Pairing of 15 active spin-½ fermions in an evenly spaced ladder of 6-fold levels: quasi-spin bounds

The model keeps five levels at ε = 0, 1, 2, 3, 4 (in model units), with room for 3, 3, 3, 3, 3 time-reversed pairs. Of the 15 spin-½ fermions, one in level 1 stays unpaired (seniority 1), and its fixed energy 0 is left out. With p_j pairs in level j, and S₊ = Σ S_j₊ creating a pair in any state,
H = 2 p₂ + 4 p₃ + 6 p₄ + 8 p₅ − G S₊S₋, G = 0.8.
Bound the lowest energy E in this sector.

Bounds are rounded outwards (lower ones down, upper ones up), and the terms that go into them to the safe side. Gaps come from the printed numbers, unless stated otherwise.

Blocking leaves Ω = 2, 3, 3, 3, 3 places for 7 pairs. The levels are quasi-spins 1, 3/2, 3/2, 3/2, 3/2, with S_j₊S_j₋ = p_j(Ω_j − p_j + 1). The Fermi sea p = (2, 3, 2, 0, 0) gives E ≤ 14 − 0.8·(2·1 + 3·1 + 2·2) = 6.8. The total quasi-spin is ≤ 7, so its Casimir gives S₊S₋ ≤ 7·8 = 56 and E ≥ 14 − 0.8·56 = −30.8. The state φ that attains 56 fills each level to 1/2, and has energy (1/2)·60 − 44.8 ≤ −14.80.

Cauchy–Schwarz. Here the hole ordering S₊S₋ = S₋S₊ does better. With weights w = 0.16, 0.2, 0.2, 0.21, 0.23 of sum 1, S₋S₊ ≤ Σ S_j₋S_j₊/w_j, so H ≥ Σ f_j(p_j) with convex f_j:
f₁ = −(0.8/0.16)(p + 1)(2 − p), increments 0, 10.00
f₂ = 2 p − (0.8/0.2)(p + 1)(3 − p), increments −2.00, 6.00, 14.00
f₃ = 4 p − (0.8/0.2)(p + 1)(3 − p), increments 0, 8.00, 16.00
f₄ = 6 p − (0.8/0.21)(p + 1)(3 − p), increments 2.19, 9.81, 17.43
f₅ = 8 p − (0.8/0.23)(p + 1)(3 − p), increments 4.52, 11.48, 18.43
The 7 smallest increments end at 8.00 (next: 9.81) and give p = (1, 2, 2, 1, 1), so E ≥ −10 − 8 − 4 − 9.239 − 5.914 ≥ −37.16.

Pair vibrations (RPA). Close the lowest three levels, with eight pairs and energy 18. Let b = S_j₋/√Ω_j above and S_j₊/√Ω_j below. Then b†b is at most the number of excitations and [b, b†] ≤ 1, so Bogoliubov's sum of squares for true bosons, if stable, still bounds H from below. Give the bosons the coupling 0.11, and bound the other 0.69 of G by the Casimir. The modes solve
2/z + 3/(z − 2) + 3/(z − 4) + 3/(6 − z) + 3/(8 − z) = 1/0.11.
At z = 4.689 the left side is at most 0.42654 + 1.11566 + 4.35414 + 2.28833 + 0.90608 < 1/0.11, so this chemical potential is stable, and the roots below that are ≤ 0.189, 2.345 and 4.689. Their shifts from the closed levels give the zero-point energy, and the missing pair counts at the chemical potential, so E ≥ 18 − 4.689 − (0.189 − 0) − (2.345 − 2) − (4.689 − 4) − 0.69·56 ≥ −26.56.

Two-level pieces. Write H as a sum of four pieces, each with one step of the spectrum and a share of G, so that E is at least the sum of their minima. With q pairs above level k, a piece is tridiagonal in q, for two quasi-spins that Perron–Frobenius makes maximal.
k | piece | quasi-spins | q | lowest ≥
1 | 2 q − 0.136 S₊S₋ | 1, 6 | 5 to 7 | 3.558
2 | 2 q − 0.232 S₊S₋ | 5/2, 9/2 | 2 to 7 | −5.048
3 | 2 q − 0.248 S₊S₋ | 4, 3 | 0 to 6 | −8.952
4 | 2 q − 0.184 S₊S₋ | 11/2, 3/2 | 0 to 3 | −8.227
Piece 1 has diagonal (4.288, 6.016, 8.288) and off-diagonal −0.136·(√84, √84). Shifted by −3.558, its pivots are 0.730, 0.330, 0.018 > 0.
Piece 2 has diagonal (−0.872, −0.728, 0.344, 2.344, 5.272, 9.128) and off-diagonal −0.232·(√105, √192, 15, √192, √105). Shifted by 5.048, its pivots are 4.18, 2.97, 1.91, 1.05, 0.447, 1.5 > 0.
Piece 4 has diagonal (−6.44, −5.176, −3.176, −0.44) and off-diagonal −0.184·(√105, 12, √105). Shifted by 8.227, its pivots are 1.79, 1.06, 0.459, 0.043 > 0.
Summing all four, E ≥ −18.67.

Barta. No off-diagonal element of H is positive, so E is at least the least local energy Hψ/ψ of any ψ > 0. With the amplitude Π x_j^p_j on each placement of the 7 pairs, Hψ/ψ = Σ 2ε_j p_j − G[7 + (Σ p_j/x_j)(Σ (Ω_j − p_j) x_j)]. For x = 1, 0.898, 0.748, 0.608, 0.535, the five lowest of the 124 fillings p and the highest are
(1, 0, 0, 3, 3): 42 − 0.8·(7 + 11.542·5.938) ≥ −18.43
(0, 0, 1, 3, 3): 46 − 0.8·(7 + 11.879·6.19) ≥ −18.43
(2, 0, 2, 3, 0): 26 − 0.8·(7 + 9.609·5.047) ≥ −18.40
(2, 2, 0, 3, 0): 22 − 0.8·(7 + 9.162·4.747) ≥ −18.40
(2, 3, 2, 0, 0): 14 − 0.8·(7 + 8.015·4.177) ≥ −18.39
(0, 3, 1, 0, 3): 34 − 0.8·(7 + 10.286·5.32) ≥ −15.38
So E ≥ −18.43.

The projected BCS state (S₁₊ + 0.84 S₂₊ + 0.7 S₃₊ + 0.58 S₄₊ + 0.49 S₅₊)⁷|blocked⟩/7! has a squared norm of about 24.9, the t⁷ coefficient of (1 + t)² (1 + 0.7056 t)³ (1 + 0.49 t)³ (1 + 0.3364 t)³ (1 + 0.2401 t)³. It has ⟨p⟩ ≈ 1.39, 1.83, 1.54, 1.24, 0.988 and, from unrounded values, Σ 2ε_j⟨p_j⟩ ≤ 25.20231 and ⟨S₊S₋⟩ ≥ 53.04684, so E ≤ 25.20231 − 0.8·53.04684 ≤ −17.2351. Barta's least and greatest local energies Hψ/ψ for a converged ψ > 0 (124 components, 20 ms) give −17.2378 ≤ E ≤ −17.2377, with ⟨p⟩ ≈ 1.39, 1.84, 1.54, 1.25, 0.983. That upper bound is a gain of 24.0377 on the sea, of which this projected state misses 0.011%.

The column G = 0.8 gives the gap from each lower bound above to −17.2377, as a share of that gain. The other two use their own gains, and retuned, unrounded bounds.
method | G = 0.2 | G = 0.8 | G = 3.2 | time
Casimir | 501% | 56% | 11% | <1 ms
Cauchy–Schwarz | 253% | 83% | 57% | 90 ms
bosons | 226% | 39% | 8.2% | 0.1 s
two-level pieces | 106% | 6.0% | 0.29% | 50 ms
Barta | 82% | 5.0% | 0.26% | 40 ms